Searching for the best lower bound from a fixed number of operators: 7 electrons in 5 orbitals of the radical cation of hydrazoic acid

HN₃⁺, the radical cation of hydrazoic acid (SMILES N=[N+]=[N-], with its heavy atoms numbered from the left). Bond lengths in Å: N1–N2 1.17; N2–N3 1.13. We keep 7 electrons in 5 localized ROHF/cc-pVDZ orbitals of the doublet, and freeze the other 14. Filled in the mean field: 1 = sp(N3), 2 = π(N2–N3), 3 = sp(N1). Half filled: 4 = p(N1) − p(N3). Empty: 5 = π*(N1–N2–N3).

Let a_p and b_p remove an up and a down electron from orbital p, and E_pq = a_p†a_q + b_p†b_q. Then H = Σ h_pq E_pq + ½ Σ (pq|rs) (E_pq E_rs − δ_qr E_ps) is defined by these rounded integrals, with h_pq = h_qp and (pq|rs) = (qp|rs) = (rs|pq). Any others are set to zero. That can drop small repulsion integrals, apart from their mean field, which we add to h. With that and the rounding, this H is only a model of the active space. Energies are in millihartree.
h11 = −3353, h22 = −3451, h33 = −3277, h44 = −3127, h55 = −2989, h13 = −5, h24 = −14, h25 = 11, h45 = 67
(11|11) = 790, (11|22) = 399, (11|33) = 226, (11|44) = 307, (11|55) = 521, (22|22) = 563, (22|33) = 373, (22|44) = 406, (22|55) = 523, (33|33) = 686, (33|44) = 523, (33|55) = 356, (44|44) = 536, (44|55) = 408, (55|55) = 555
(12|12) = 21, (13|13) = 6, (14|14) = 22, (15|15) = 70, (23|23) = 8, (24|24) = 86, (25|25) = 128, (34|34) = 41, (35|35) = 11, (45|45) = 111
(11|24) = −121, (11|25) = 103, (11|45) = −158, (22|24) = −35, (22|25) = −92, (22|45) = −19, (33|24) = 105, (33|25) = −22, (33|45) = 122, (44|24) = 75, (44|25) = 5, (44|45) = 86, (55|24) = −61, (55|25) = −16, (55|45) = −63
(12|14) = −21, (12|15) = 36, (14|15) = −39, (15|34) = 2, (15|35) = 2, (23|34) = 15, (23|35) = 6, (24|25) = −22, (24|45) = 89, (25|45) = −44, (34|35) = 18

E₀ is the lowest energy of this finite-basis H for 7 electrons with total spin 1/2. ⟨H⟩ is linear in the moments γ_pq = ⟨E_pq⟩ and Γ(pq|rs) = ⟨E_pq E_rs⟩ − δ_qr γ_ps, the spin-free one- and two-electron reduced density matrices (RDMs). As H is real, we can take the state to be real, with γ_pq = γ_qp and Γ(pq|rs) = Γ(rs|pq) = Γ(qp|sr). Minimizing ⟨H⟩ over all values of the moments that meet a chosen set of necessary conditions is a semidefinite program, and gives a lower bound (the variational 2-RDM method, or bootstrap).

Our operators are the excitations E_pq, the triplet excitations M_pq = √6 b_p†a_q, the singlet pairs S_pq = b_q a_p + b_p a_q, the triplet pairs T_pq = √6 a_q a_p, the hole pairs S† and T†, and c_p = √2 a_p and c†. The square roots only clear fractions. Averaging a state over all directions of its spin leaves γ and Γ unchanged, so we always do so, for trial states too. Then γ and Γ determine the averages of our operators' products. Normal ordering gives
⟨E_pq†E_rs⟩ = δ_pr γ_qs + Γ(qp|rs)
⟨M_pq†M_rs⟩ = 3δ_pr γ_qs − Γ(qp|rs) − 2Γ(qs|rp)
⟨S_pq†S_rs⟩ = Γ(pr|qs) + Γ(ps|qr)
⟨T_pq†T_rs⟩ = Γ(pr|qs) − Γ(ps|qr)
For holes, add 2δ_pq w_rs + 2δ_rs w_pq − δ_ps w_rq − δ_rq w_ps to each Γ(pq|rs), where w = δ − γ.

The N-representability conditions that we impose are:
- Sum rules, two for the number of electrons and one for the total spin: Σ γ_pp = 7, Σ_r Γ(pq|rr) = 6γ_pq and Σ Γ(pq|qp) = −12.
- Box bounds: 0 ≤ γ_pp ≤ 2, 0 ≤ Γ(pp|qq) ≤ 4, and any other γ is within ±1 and Γ within ±2.
- ⟨A†A⟩ ≥ 0 for each single operator A above.
- The square O†O has ⟨O†O⟩ ≥ 0 for every real combination O of the operators in a chosen basis, so that their moment matrix ⟨A†B⟩ is positive semidefinite. It has a block for each type of operator, and the constant 1 counts as type E. Complete blocks give the P (S, T), Q (S†, T†) and G (E, M) conditions.

This H is small enough to diagonalize, so we do that first. To make a trial state, we take the main kets of the exact lowest state, and optimize and round their amplitudes. This trial state, which we don't normalize, gives an upper bound. In its kets, pq creates the singlet pair a_p†b_q† + a_q†b_p†, pp creates a_p†b_p†, and a lone p creates a_p†.
ψ = 200|11 22 33 4⟩ − 33|11 24 33 5⟩ − 24|11 33 55 4⟩ − 15|11 22 33 5⟩ − 13|11 25 33 4⟩ − 11|11 33 44 2⟩ − 10|22 33 55 4⟩ − 7|11 33 55 2⟩ − 7|22 33 44 5⟩ + 4|11 22 44 5⟩ − 3|11 33 44 5⟩
Its energy is U ≈ −15049.667, and its correlation energy, counted from its first ket, is 45. The orbitals hold 1.99, 1.93, 2.00, 1.00 and 0.08 electrons. By the gap we mean U minus the lower bound, and by a gain or loss a rise or fall of the lower bound. We also solve with complete blocks beforehand, and use that bound and E₀ to judge our progress and decide when to stop.

We start with the operators that come nearest to annihilating ψ, those whose ⟨A†A⟩ in ψ is under 0.5 times its average over all states with this number and spin:
Block E: all but the constant, E11, E22, E33, E41, E42, E43, E51, E52, E53 and E54
Block M: all but M41, M42, M43, M44, M51, M52, M53 and M54
Block S: S15, S25, S35, S44, S45, S55
Block S†: all but S45† and S55†
Block T: T15, T25, T35, T45
Block T†: all but T45†
Block c: c5
Block c†: c1†, c2†, c3†
The bound is then −16323.

We may add 15 operators, and want the smallest gap. We first choose them greedily. At each step we look for single operators or small groups that would rule out the current minimizer, and shortlist them, mainly by cheap estimates that use ψ. We try each candidate by solving again, and keep the one that raises the bound most per operator. Those that we show or work through are picked afterwards: the winner, and a sample that favours large gains and violations. Choices are made before rounding, and ties or very near ties are broken arbitrarily. Gains, losses and computed bounds follow from the rounded gaps, so a very small gain or loss shows as zero. Moments, matrix entries, weights and other diagnostics are each rounded from unrounded values, so they can disagree in the last digits, or show as zero when small. Numbers are computed in floating point unless they are called proved. Proved bounds are rounded outwards, and the windows between them come from the printed numbers, as do percentages. By the minimizer we mean the optimal moments, taken near their analytic centre if they aren't unique.

The dual solution is a certificate: it writes ⟨H⟩ as the bound plus nonnegative terms, such as weighted squares. A term's slack is its value in ψ, so the slacks add up to the gap and show where the bound, or ψ, falls short. In a tight certificate, an operator's square can therefore have a large weight only if the operator nearly annihilates ψ. A certificate's split into squares isn't unique, so squares that we quote in different places can come from different splits.

Step 1. The gap is 1273. We try 39 candidates, and show 7.
Slack in each block or other part of the certificate, leaving out any that rounds to zero: box bounds 1192, single operators 24, E 19, M 14, S 10, S† 11, T† 3.
Terms with most slack, taking at most one from each block: 178(2 + Γ(24|45)) has 307; 128(2 + Γ(25|25)) has 227.
(a) The minimizer has Γ(25|45) = 2 (0.03 in ψ; coefficient −88 in ⟨H⟩, counting every term with this moment), γ44 = 1.66, γ55 = 0.59, Γ(22|55) = 0.95, Γ(25|52) = −0.40, Γ(44|55) = 0.49 and Γ(45|54) = −0.24. For O = M25 + 0.7 M54,
⟨O†O⟩ = [3γ55 − 2Γ(22|55) − Γ(25|52)] + 0.49[3γ44 − 2Γ(44|55) − Γ(45|54)] − 4.2Γ(25|45) = 0.27 + 2.08 − 8.40 = −6.05, against 1.4 in ψ.
Adding M54 would constrain Γ(24|45) and Γ(25|45), whose box-bound terms have slack 307 + 174 = 481. It gains 251.
(b) The minimizer has Γ(14|15) = 2 (0.03 in ψ; coefficient −78 in ⟨H⟩), γ11 = 1.48 and Γ(11|11) = 0.97. For O = S11† − S45†,
⟨O†O⟩ = [4 − 4γ11 + 2Γ(11|11)] + [2 − γ44 − γ55 + Γ(44|55) + Γ(45|54)] − 4Γ(14|15) = 0.02 + 0.00 − 8.00 = −7.98, against 0.89 in ψ.
Adding S45† would constrain Γ(24|45), Γ(14|15), Γ(24|25), Γ(34|35) and Γ(15|34), whose box-bound terms have slack 307 + 154 + 88 + 71 + 8 = 628. It gains 599.
Gains from other candidates: the constant → 15; E11 → 27; E54 → 469; M51 → 246; M53 → 91.
We keep S45†, which puts a singlet pair into p(N1) − p(N3) and π*(N1–N2–N3). To see why S24† and S45† go together, note that S24†|11 24 33 5⟩ = 2 S45†|11 22 33 4⟩ and S24†|11 25 33 4⟩ = −S45†|11 22 33 4⟩. In ψ, |11 24 33 5⟩, |11 25 33 4⟩ and |11 22 33 4⟩ have amplitudes −33, −13 and 200, so they cancel in S24† + 0.27 S45†. Its square averages to 0.0060 in ψ, against 0.080 for S24† alone. The new certificate has S45† in the square of S24† + 0.57 S45† − 0.22 S11† + 0.21 S44† + …, with weight 155, and its cross terms with S45† supply all of the coefficient 178 of Γ(24|45) in ⟨H⟩.

In tables, O combines the new operators, and perhaps some already in the basis, so that its square has a negative average at the minimizer.

Step 2. The gap is 674. We try 37 candidates, and show 11.
Slack by part: box bounds 612, single operators 2, E 17, M 13, S 4, S† 24, T† 2.
The off-diagonal moments that lower the minimizer's energy most, relative to ψ, are Γ(11|25) = −1.97 (0.05 in ψ; coefficient 206 in ⟨H⟩), Γ(33|45) = −1.42 (−0.19 in ψ; coefficient 244 in ⟨H⟩) and Γ(25|25) = −2 (−0.22 in ψ; coefficient 128 in ⟨H⟩).
The minimizer has γ25 = −0.87 (0.03 in ψ; coefficient 22 in ⟨H⟩), Γ(25|52) = −0.38 (−0.05 in ψ; coefficient 128 in ⟨H⟩) and γ55 = 0.55. For O = E25 + 0.6,
⟨O†O⟩ = [γ55 + Γ(25|52)] + 0.36 + 1.2γ25 = 0.17 + 0.36 − 1.04 = −0.51, against 0.42 in ψ.
Adding the constant gains 53.
Other candidates:
add | O | ⟨O†O⟩ | in ψ | gain
E52 | E25 + 0.7 E52 | −1.9 | 0.64 | 402
E54 | E25 − 0.7 E54 | −1.8 | 0.48 | 211
M41 | M35 − 0.9 M41 | −2.9 | 2.4 | 11
M42 | M42 + 0.9 M22 + 0.8 M45 | −2.4 | 3.1 | 26
M52 | M25 − 0.7 M52 | −6.0 | 2.0 | 407
M53 | M35 − 0.8 M53 | −7.5 | 3.7 | 67
M54 | M25 + 0.8 M54 | −6.8 | 1.9 | 202
S11 | S55 + 0.9 S11 | −4.8 | 3.0 | 131
S13 | S13 + S55 | −6.2 | 2.1 | 8
S55† | S55† + 0.9 S11† + 0.9 S33† | −12 | 3.4 | 620
We keep S55†, which puts a singlet pair into π*(N1–N2–N3).

Step 3. The gap is 53.8. We try 26 candidates, and show 6.
The minimizer has Γ(15|34) = −2 (0.00 in ψ; coefficient 4 in ⟨H⟩) and Γ(14|35) = 1.99 (0.00 in ψ; coefficient 0 in ⟨H⟩). For A = T13† and B = T45†,
⟨A†A⟩ = 6 − 3γ11 − 3γ33 + Γ(11|33) − Γ(13|31) = 0.07
⟨A†B⟩ = Γ(14|35) − Γ(15|34) = 3.99, ⟨B†B⟩ = 6 − 3γ44 − 3γ55 + Γ(44|55) − Γ(45|54) = 2.68
So O = A − 0.7B has ⟨O†O⟩ = −4.2, against 1.4 in ψ.
Adding T45† gains 19.9.
Other candidates:
add | O | ⟨O†O⟩ | in ψ | gain
E22 | E25 − 0.9 E44 + 0.6 E22 + 0.4 E55 | −0.14 | 0.15 | 5.4
E42 | E45 + 0.5 E42 | −0.40 | 0.079 | 21.0
E43 | E15 + 0.8 E43 | −2.6 | 0.65 | 7.9
M43 | M15 + 0.5 M43 | −1.2 | 0.77 | 5.7
T13 | T45 − 0.5 T13 | −2.2 | 1.6 | 5.3
We keep E42, which moves an electron from π(N2–N3) to p(N1) − p(N3). Note that E45|11 24 33 5⟩ = E42|11 22 33 4⟩ and E45|11 25 33 4⟩ = E42|11 22 33 4⟩. In ψ, |11 24 33 5⟩, |11 25 33 4⟩ and |11 22 33 4⟩ have amplitudes −33, −13 and 200, so they cancel in E45 + 0.23 E42. Its square averages to 0.013 in ψ, against 0.073 for E45 alone. The new certificate has E42 in the square of E45 + 0.31 E42 − 0.28 E55 + 0.13 E44 + …, with weight 111, and its cross terms with E42 supply 68 of the coefficient 178 of Γ(24|45) in ⟨H⟩.

Steps 4 to 10, showing only what we keep:
step | gap | add | O | ⟨O†O⟩ | in ψ | gain
4 | 32.8 | T45† | T13† − 0.7 T45† | −4.4 | 1.4 | 9.7
5 | 23.09 | S22, S24 | S55 + 0.6 S44 − 0.3 S24 + 0.2 S22 | −0.23 | 0.058 | 9.61
6 | 13.48 | E11 | E45 + 0.6 E44 − 0.3 E11 − 0.3 E55 + 0.2 E42 | −0.033 | 0.027 | 3.65
7 | 9.83 | E33 | E45 + 0.6 E33 − 0.52 E11 + 0.23 E42 | −0.019 | 0.016 | 2.02
8 | 7.81 | E52 | E25 − 0.9 E45 − 0.2 E42 + 0.2 E52 − 0.1 E44 | −0.023 | 0.013 | 1.47
9 | 6.34 | S11 | S55 + 0.6 S44 − 0.2 S24 + 0.15 S22 + 0.07 S11 | −0.012 | 0.014 | 0.92
10 | 5.42 | E22, E54 | (no short one found with round coefficients and a sizeable violation) | – | – | 1.26

With 12 operators added, the bound is −15053.83 and the gap is 4.16. We stop here, because the gap is already small enough. From now on we allow only 12 operators, instead of 15.

Later choices can make earlier ones redundant, so we next try swaps. We take out each of the added operators in turn, try up to 20 likely others in its place, and list the best of them. For up to seven rounds we make the best swap, unless it gains very little. After the first round, a table may show only the best swap and a random sample of the others.

Swap 1. The gap is 4.16.
Slack by part: single operators 0.09, E 1.92, S 0.38, S† 1.20, T† 0.57.
Terms with most slack: the square of E45 + 0.78 E24 + 0.37 E33 − 0.34 E25 + … with weight 214 has 1.5; the square of S22† + 0.82 S33† + 0.56 S11† − 0.43 S25† + … with weight 62 has 0.9.
take out | gap without it | put in | gap then
E11 | 6.50 | 1 | 4.16
E22 | 5.01 | 1 | 4.16
E33 | 6.70 | 1 | 4.16
E42 | 9.26 | E51 | 8.97
E52 | 6.14 | E53 | 5.98
E54 | 5.07 | M52 | 4.85
S11 | 4.95 | M52 | 4.70
S22 | 6.39 | M52 | 5.77
S24 | 4.97 | M52 | 4.69
S45† | 97.4 | E43 | 21.57
S55† | 50.5 | E53 | 22.20
T45† | 12.03 | E53 | 4.13
Without T45†, the minimizer has Γ(14|35) = 2.00 (0.00 in ψ; coefficient 0 in ⟨H⟩), γ33 = 1.98, γ44 = 1.00, Γ(14|41) = −1.00 and Γ(35|53) = −0.08. For O = E14 − 0.6 E53,
⟨O†O⟩ = [γ44 + Γ(14|41)] + 0.36[γ33 + Γ(35|53)] − 1.2Γ(14|35) = 0.00 + 0.68 − 2.40 = −1.72, against 0.70 in ψ.
We swap T45† for E53.

Swap 2. The gap is 4.13.
take out | gap without it | put in | gap then
E11 | 6.90 | 1 | 4.13
E22 | 4.93 | 1 | 4.13
E33 | 6.66 | 1 | 4.13
E42 | 9.67 | T45† | 9.14
E52 | 6.03 | M52 | 5.88
E53 | 12.03 | T45† | 4.16
E54 | 5.05 | M52 | 4.76
S11 | 5.01 | M52 | 4.78
S22 | 6.48 | M52 | 5.88
S24 | 5.05 | M52 | 4.76
S45† | 35.5 | E43 | 21.40
S55† | 22.39 | E51 | 20.27
These swaps would gain very little, if anything, so we stop.

A greedy search favours the blocks that it has already opened. So for each block that lacks more than 5 operators at the start, we also try filling it first, and using the others only once it stops gaining. In both stages we undo any last steps that gain little per operator. These are the operators picked, with the gap after each:
Block E first: E54 → 804; E52 → 454; E51 → 206.6; E43 → 131.9; E41 → 103.9; E53 → 83.1; E11, E33 and E42 → 37.8; the constant → 34.1; S55† → 16.77; S45† → 6.60.
Block M first: M52 → 807; M44 → 500; M51 → 241.4; M53 → 160.3; M54 → 126.6; M41 → 101.6; M43 → 88.0; M42 → 76.2; S45† → 46.5; S55† → 23.40; S24 → 15.64; S22 → 11.42.
Block S first: S24 → 844; S22 → 539; S11 → 253.3; S33 → 160.7; S13 → 152.9; M44 → 70.7; S55† → 46.2; S45† → 23.09; T45† → 13.46; M52 → 9.41; E42 → 7.17; E11 → 6.04.
Block T first: we find no operator or small group in it that is worth adding.
We also try a beam search, with a tighter shortlist. It extends each basis by only its most promising candidates, and keeps the best four such bases of each size, counting those with equal gaps as one. It ends with the same operators as the greedy search.

We can also work downwards, by completing blocks and then repeatedly dropping the new operators that the certificate needs least, until few enough are left:
blocks completed | new operators | gap with them all | left after pruning | gap
all | 43 | 2.723 | 1, E11, E22, E42, E51, E52, E54, M44, M52, S22, S45†, S55† | 3.66

The best choice that we kept is the constant, E11, E22, E42, E51, E52, E54, M44, M52, S22, S45† and S55†, with a gap of 3.66 against the greedy 4.16. It has 8 operators in common with the greedy choice.

Completing every block, which gives all of P, Q and G, would leave a gap of 2.723. Adding the T1 and T2 conditions as well, ⟨O†O + OO†⟩ ≥ 0 for every cubic O, would leave 0.350.

The sum-of-squares certificate for the conditions that we chose, rounded to rational numbers and verified in exact arithmetic, proves E₀ ≥ −15053.33. These are some of its main squares:
weight | operator | slack
243 | S11† − 0.08 S45† + 0.07 S25† + 0.07 S55† + … | 0.08
176 | E45 − 0.75 E55 − 0.75 E11 + 2.92 + … | 1.29
142 | S25† + 0.46 S24† − 0.29 S22† + 0.19 S45† + … | 0.33
106 | E25 − 0.35 E24 − 0.22 E22 + 0.21 + … | 0.26
57 | M25 + 0.51 M11 + 0.15 M33 − 0.13 M52 + … | 0.67
55 | S24† + 0.65 S22† + 0.64 S44† + 0.16 S45† + … | 0.07
Note that S11†|22 33 55 4⟩ = S55†|11 22 33 4⟩. These kets have amplitudes −10 and 200 in ψ, so they cancel in S11† + 0.05 S55†. Its square averages to 0.0046 in ψ, against 0.014 for S11† alone.
Since S25† puts an electron into the nearly full π(N2–N3), it nearly annihilates ψ, and its square averages to only 0.0042 there.
Since E25 puts an electron into the nearly full π(N2–N3), it nearly annihilates ψ, and its square averages to only 0.029 there.

With the trial state, we have proved −15053.33 ≤ E₀ ≤ −15049.66, a window of 3.67, or 8.2% of ψ's correlation energy. Our earlier diagonalization gave E₀ ≈ −15049.87, so the lower bound is off by 3.46 and the upper by 0.21.